Orientation of HHgCl in 100 kV/cm and 30 GW/cm²

Treat HHgCl as a rigid linear rotor with B = 3.09 GHz. A static field of 100 kV/cm acts on its dipole of 2.7 D, and a nonresonant laser of 30 GW/cm², polarized along that field, acts on its polarizability anisotropy of 4.8 Å³ (B3LYP/def2-TZVPPD). The coupling is 0.5034 GHz per D·kV/cm and 0.3163 GHz per Å³·GW/cm². In units of B, rounded, with constants dropped and nuclear spin ignored,

H = J² − 44 cos θ − 14.7 cos²θ,

where θ is the angle between axis and field. The angular momentum J has projection M = 2 on the field. Bound the lowest energy E in this sector, and its ⟨cos θ⟩. All claims are about this model, not about experiment.

Bounds, including derived ones and the tabulated min U and max U, are rounded outwards (lower ones down, upper ones up). Slacks come from the printed numbers.

Put c = cos θ and write the state's θ dependence as (1 − c²)f(c). Then H takes f to −(1 − c²)f″ + 6cf′ + (6 − 44c − 14.7c²)f. Dropping the derivatives gives E ≥ −52.70, from c = 1. The field-free state f = 1 has ⟨c⟩ = 0 and ⟨c²⟩ = 1/7, so E ≤ 3.90.

For f = exp(∫W dc) the local energy is

U = 6 − 44c − 14.7c² + 6cW − (1 − c²)(W′ + W²),

and Barta's inequalities put E between its least and greatest values on [−1, 1]. The least is concave in W, so finding a good polynomial W is a convex problem.

W = 4.94 gives U = −18.4036 − 14.36c + 9.7036c², with minimum −23.716 at c = 0.74.

W = 5.303 − 0.44c gives U ≈ −21.68181 − 7.51536c + 10.14821c² − 4.66664c³ + 0.1936c⁴, with minima −23.5263 at c = 0.66 and −23.5220 at c = 1.

W = 5.46962 − 0.8237c + 0.22386c² gives U ≈ −23.093043 − 2.619348c + 6.323503c² − 6.850985c³ + 3.077227c⁴ − 0.368787c⁵ + 0.050113c⁶, with minima −23.49663 at c = 0.5 and −23.49663 at c = 0.83.

In the table, Ritz's upper bound uses a polynomial f of one degree more than W. Degree 25 gives E ≤ −23.49395213, which is 27.4 below the field-free state's energy. Slack is the distance from min U up to that bound, relative to 27.4. The moments are those of the dual optimum, an uncertified distribution on the lowest points of U.

degree of W | min U | slack | max U | Ritz | ⟨c⟩ | ⟨c²⟩ | time
0 | −23.72 | 0.82% | 6 | −11 | 0.741 | 0.550 | 30 ms
1 | −23.527 | 0.12% | 1 | −18.6 | 0.735 | 0.560 | 50 ms
2 | −23.4967 | 0.010% | −3 | −21.9 | 0.735 | 0.562 | 80 ms
3 | −23.49447 | 0.0019% | −6 | −23.12 | 0.735 | 0.562 | 100 ms
5 | −23.493970 | 6.5×10⁻⁵% | −12 | −23.4862 | 0.735 | 0.562 | 200 ms
7 | −23.49395310 | 3.5×10⁻⁶% | −15.8 | −23.493902 | 0.735 | 0.562 | 400 ms

The state of degree 25 has ⟨c⟩ = 0.735 and ⟨c²⟩ = 0.562. Altogether −23.49395310 ≤ E ≤ −23.49395213, or about −72.60 GHz for HHgCl. Barta's lower bound is closer than Ritz's upper one in every row. The constant W = 44/6 would make U flat, and the bound exact, if the cos²θ coupling were W² ≈ 53.8 in place of 14.7.

E is concave in the coupling x = 44 of cos θ, with slope −⟨cos θ⟩. Lower bounds on either side (each from its own W), with the Ritz bound at x (rounded up), therefore enclose the slope. W of degree 0 gives E ≥ −16.42 at x = 34 and E ≥ −31.23 at 54, so (−16.42 + 23.49)/10 ≤ ⟨cos θ⟩ ≤ (−23.49 + 31.23)/10, or 0.707 ≤ ⟨cos θ⟩ ≤ 0.774. W of degree 1 gives E ≥ −21.331 at x = 41 and E ≥ −25.741 at 47, so (−21.331 + 23.493)/3 ≤ ⟨cos θ⟩ ≤ (−23.493 + 25.741)/3, or 0.720 ≤ ⟨cos θ⟩ ≤ 0.750. W of degree 7 gives E ≥ −23.4719189 at x = 43.97 and E ≥ −23.5159895 at 44.03, so (−23.4719189 + 23.4939521)/0.03 ≤ ⟨cos θ⟩ ≤ (−23.4939521 + 23.5159895)/0.03, or 0.73444 ≤ ⟨cos θ⟩ ≤ 0.73458. The mean dipole of HHgCl along the field is between 1.98298 and 1.98337 D.

Gaps and ratios use the printed bounds unless stated. Intermediate decimals and uncertified values are each rounded from full precision. The final lower bound is the table's at degree 7.